A sum of squares for an Anderson impurity model on a tetrahedron

The operator cᵢσ removes an electron of spin σ, with nᵢσ = c†ᵢσcᵢσ and nᵢ = nᵢ↑ + nᵢ↓. Summing over both spins, over all sites and over the bonds 1–2, 1–3, 1–4, 2–3, 2–4, 3–4, H = −Σ t(c†ᵢσcⱼσ + h.c.) + Σ U nᵢ↑nᵢ↓ + Σ ε nᵢ. There are N particles. Enclose the lowest eigenvalue E₀ for
  (a) t = 1; U = 6 on site 1 and 0 elsewhere; ε = −4 on site 1 and 0 elsewhere; N = 4
  (b) t = 1; U = 2 on site 1 and 0 elsewhere; ε = 1 on site 1 and 0 elsewhere; N = 5

Bounds are rounded outwards (lower ones down, upper ones up). Unless stated otherwise, percentages come from the rounded numbers as printed.

(a) The aim is to write the energy as a constant plus squares A†A, whose means cannot be negative. H is unchanged by complex conjugation, ↑ ↔ ↓ and the site permutations (2 3 4) and (2 3). Average the ground state over the group that these generate, and write ≃ between operators that then have equal means. Then H ≃ −8n₁↑ − 12c†₁↑c₂↑ − 12c†₂↑c₃↑ + 6n₁↑n₁↓. Take
  A₁ = 6c†₁↑ + 6c†₂↑ + 6c†₃↑ + 6c†₄↑ − n₁↓c†₁↑
    A₁†A₁ = 144 − 36n₁↑ − 11n₁↓ − 36n₂↑ − 36n₃↑ − 36n₄↑ + 11n₁↑n₁↓ − (36c†₁↑c₂↑ + 36c†₁↑c₃↑ + 36c†₁↑c₄↑ + 36c†₂↑c₃↑ + 36c†₂↑c₄↑ + 36c†₃↑c₄↑ − 6n₁↓c†₁↑c₂↑ − 6n₁↓c†₁↑c₃↑ − 6n₁↓c†₁↑c₄↑ + h.c.) ≃ 144 − 47n₁↑ − 108n₂↑ − 216c†₁↑c₂↑ − 216c†₂↑c₃↑ + 11n₁↑n₁↓ + 36n₁↑c†₁↓c₂↓
  A₂ = 1 − n₁↑ − n₂↑ − c†₄↑c₂↑ (a G condition, as squares of one-body operators are called)
    A₂†A₂ = 1 − n₁↑ + 2n₁↑n₂↑ − n₂↑n₄↑ − (c†₂↑c₄↑ − n₁↑c†₂↑c₄↑ + h.c.) ≃ 1 − n₁↑ − 2c†₂↑c₃↑ + 2n₁↑n₂↑ − n₂↑n₃↑ + 2n₁↑c†₂↑c₃↑
  A₃ = c†₁↓c₃↓ + c†₁↓c₄↓ − 3n₁↑n₁↓
    A₃†A₃ = n₃↓ + n₄↓ + 9n₁↑n₁↓ − n₁↓n₃↓ − n₁↓n₄↓ + (c†₃↓c₄↓ − 3n₁↑c†₁↓c₃↓ − 3n₁↑c†₁↓c₄↓ − n₁↓c†₃↓c₄↓ + h.c.) ≃ 2n₂↑ + 2c†₂↑c₃↑ + 9n₁↑n₁↓ − 2n₁↑n₂↑ − 12n₁↑c†₁↓c₂↓ − 2n₁↑c†₂↑c₃↑
  A₄ = c†₁↑c†₁↓ (a Q condition, as squares of pairs c†c† are called)
    A₄†A₄ = 1 − n₁↑ − n₁↓ + n₁↑n₁↓ ≃ 1 − 2n₁↑ + n₁↑n₁↓
  (Σn − 4) ≃ −4 + 2n₁↑ + 6n₂↑, whose mean is 0
Let W = A₁†A₁ + 3A₂†A₂ + 3A₃†A₃ + 64A₄†A₄ + 17(Σn − 4), and compare it with the energy term by term:
operator | coefficient in W | in 18H
c†₁↑c₂↑ | −216 | −216
c†₂↑c₃↑ | −216 + 3·(−2) + 3·2 = −216 | −216
n₁↑n₁↓ | 11 + 3·9 + 64 = 102 | 108
n₁↑ | −47 + 3·(−1) + 64·(−2) + 17·2 = −144 | −144
n₂↑ | −108 + 3·2 + 17·6 = 0 | 0
n₁↑c†₁↓c₂↓ | 36 + 3·(−12) = 0 | 0
n₁↑n₂↑ | 3·2 + 3·(−2) = 0 | 0
n₁↑c†₂↑c₃↑ | 3·2 + 3·(−2) = 0 | 0
n₂↑n₃↑ | 3·(−1) = −3 | 0
1 | 144 + 3 + 64 + 17·(−4) = 143 | 0
So 18H ≃ W − 143 + 6n₁↑n₁↓ + 3n₂↑n₃↑. As ⟨W⟩ ≥ 0 and products of n's have means in [0, 1] and the other terms in [−½, ½], E₀ ≥ −143/18 ≥ −7.9445.

For an upper bound, take the state (unnormalized; a ket lists its sites' occupations 0, ↑, ↓ or 2, and its own creation operators stand in the order of those sites, ↑ before ↓):
  2|2200⟩ − |2↑↓0⟩ − 2|2↓↑0⟩ − 2|2↓0↑⟩ − |2020⟩ + |20↓↑⟩ + 4|↑2↓0⟩ + 4|↑20↓⟩ − 4|↑↓20⟩ − 4|↑↓↑↓⟩ + 4|↑↓↓↑⟩ − 4|↑↓02⟩ on sites 1, 2, 3 and 4, with ⟨c†₁↑c₂↑⟩ = ⟨c†₁↑c₃↑⟩ = ⟨c†₁↑c₄↑⟩ = ⟨c†₂↓c₄↓⟩ = 0, ⟨c†₁↓c₂↓⟩ = 4/37, ⟨c†₁↓c₃↓⟩ = ⟨c†₁↓c₄↓⟩ = 8/37, ⟨c†₂↑c₃↑⟩ = ⟨c†₂↑c₄↑⟩ = ⟨c†₃↑c₄↑⟩ = 1/3, ⟨c†₂↓c₃↓⟩ = −2/37, ⟨c†₃↓c₄↓⟩ = 16/37, ⟨n₁↑n₁↓⟩ = ⟨n₁↓⟩ = 5/37, ⟨n₁↑⟩ = 1
This gives −2·(4/37) − 4·(8/37) − 6·(1/3) − 2·(−2/37) − 2·(16/37) = −142/37 from the hopping, 6·(5/37) = 30/37 from the interaction and −4 − 4·(5/37) = −168/37 from the site terms. So ⟨H⟩ = −280/37 ≤ −7.5675.

Hence −7.9445 ≤ E₀ ≤ −7.5675, a gap of 9.8% of the energy that the trial state gains by hopping (3.838). Numerically (uncertified) E₀ ≈ −7.6458, so the lower bound has 79% of the slack. Of the unrounded lower bound's slack in the ground state, in shares rounded to add up, the squares in turn hold 10%, 33%, 35%, 0%, and the leftover terms 22%, on average over the degenerate ground states.

(b) Average as before. Then H ≃ 2n₁↑ − 12c†₁↑c₂↑ − 12c†₂↑c₃↑ + 2n₁↑n₁↓. Take
  A₁ = 4c₁↑ − c₂↑ − c₃↑ − c₄↑
    A₁†A₁ = 16n₁↑ + n₂↑ + n₃↑ + n₄↑ − (4c†₁↑c₂↑ + 4c†₁↑c₃↑ + 4c†₁↑c₄↑ − c†₂↑c₃↑ − c†₂↑c₄↑ − c†₃↑c₄↑ + h.c.) ≃ 16n₁↑ + 3n₂↑ − 24c†₁↑c₂↑ + 6c†₂↑c₃↑
  A₂ = 4c†₁↑ + 5c†₂↑ + 5c†₃↑ + 5c†₄↑
    A₂†A₂ = 91 − 16n₁↑ − 25n₂↑ − 25n₃↑ − 25n₄↑ − (20c†₁↑c₂↑ + 20c†₁↑c₃↑ + 20c†₁↑c₄↑ + 25c†₂↑c₃↑ + 25c†₂↑c₄↑ + 25c†₃↑c₄↑ + h.c.) ≃ 91 − 16n₁↑ − 75n₂↑ − 120c†₁↑c₂↑ − 150c†₂↑c₃↑
  (Σn − 5) ≃ −5 + 2n₁↑ + 6n₂↑, whose mean is 0
Let W = A₁†A₁ + A₂†A₂ + 12(Σn − 5):
operator | in W | in 12H
c†₁↑c₂↑ | −24 − 120 = −144 | −144
c†₂↑c₃↑ | 6 − 150 = −144 | −144
n₁↑n₁↓ | 0 | 24
n₁↑ | 16 − 16 + 12·2 = 24 | 24
n₂↑ | 3 − 75 + 12·6 = 0 | 0
1 | 91 + 12·(−5) = 31 | 0
So 12H ≃ W − 31 + 24n₁↑n₁↓. Thus E₀ ≥ −31/12 ≥ −2.5834.

For an upper bound, take the product:
  |2↑0⟩ − |20↑⟩ − 2|↑20⟩ − 2|↑↑↓⟩ − 2|↑↓↑⟩ + 2|↑02⟩ + 4|↓↑↑⟩ − 6|02↑⟩ + 6|0↑2⟩ on sites 1, 2 and 4, with ⟨c†₁↑c₂↑⟩ = ⟨c†₁↓c₂↓⟩ = ⟨c†₁↑c₄↑⟩ = ⟨c†₁↓c₄↓⟩ = 14/53, ⟨c†₂↑c₄↑⟩ = −9/106, ⟨c†₂↓c₄↓⟩ = 22/53, ⟨n₁↑n₁↓⟩ = 1/53, ⟨n₁↑⟩ = ⟨n₁↓⟩ = 9/53
  |2⟩ on site 3
The blocks are created one after another. Between two of them, hopping has mean 0, and densities are independent. This gives −8·(14/53) − 2·(−9/106) − 2·(22/53) = −147/53 from the hopping, 2·(1/53) = 2/53 from the interaction and 2·(9/53) = 18/53 from the site terms. So ⟨H⟩ = −127/53 ≤ −2.3962.

Hence −2.5834 ≤ E₀ ≤ −2.3962, a gap of 6.7% of the energy that the trial state gains by hopping (2.774). Numerically E₀ ≈ −2.5358, so the upper bound has 75% of the slack. The squares hold 2%, 21%, and the leftover terms 77%.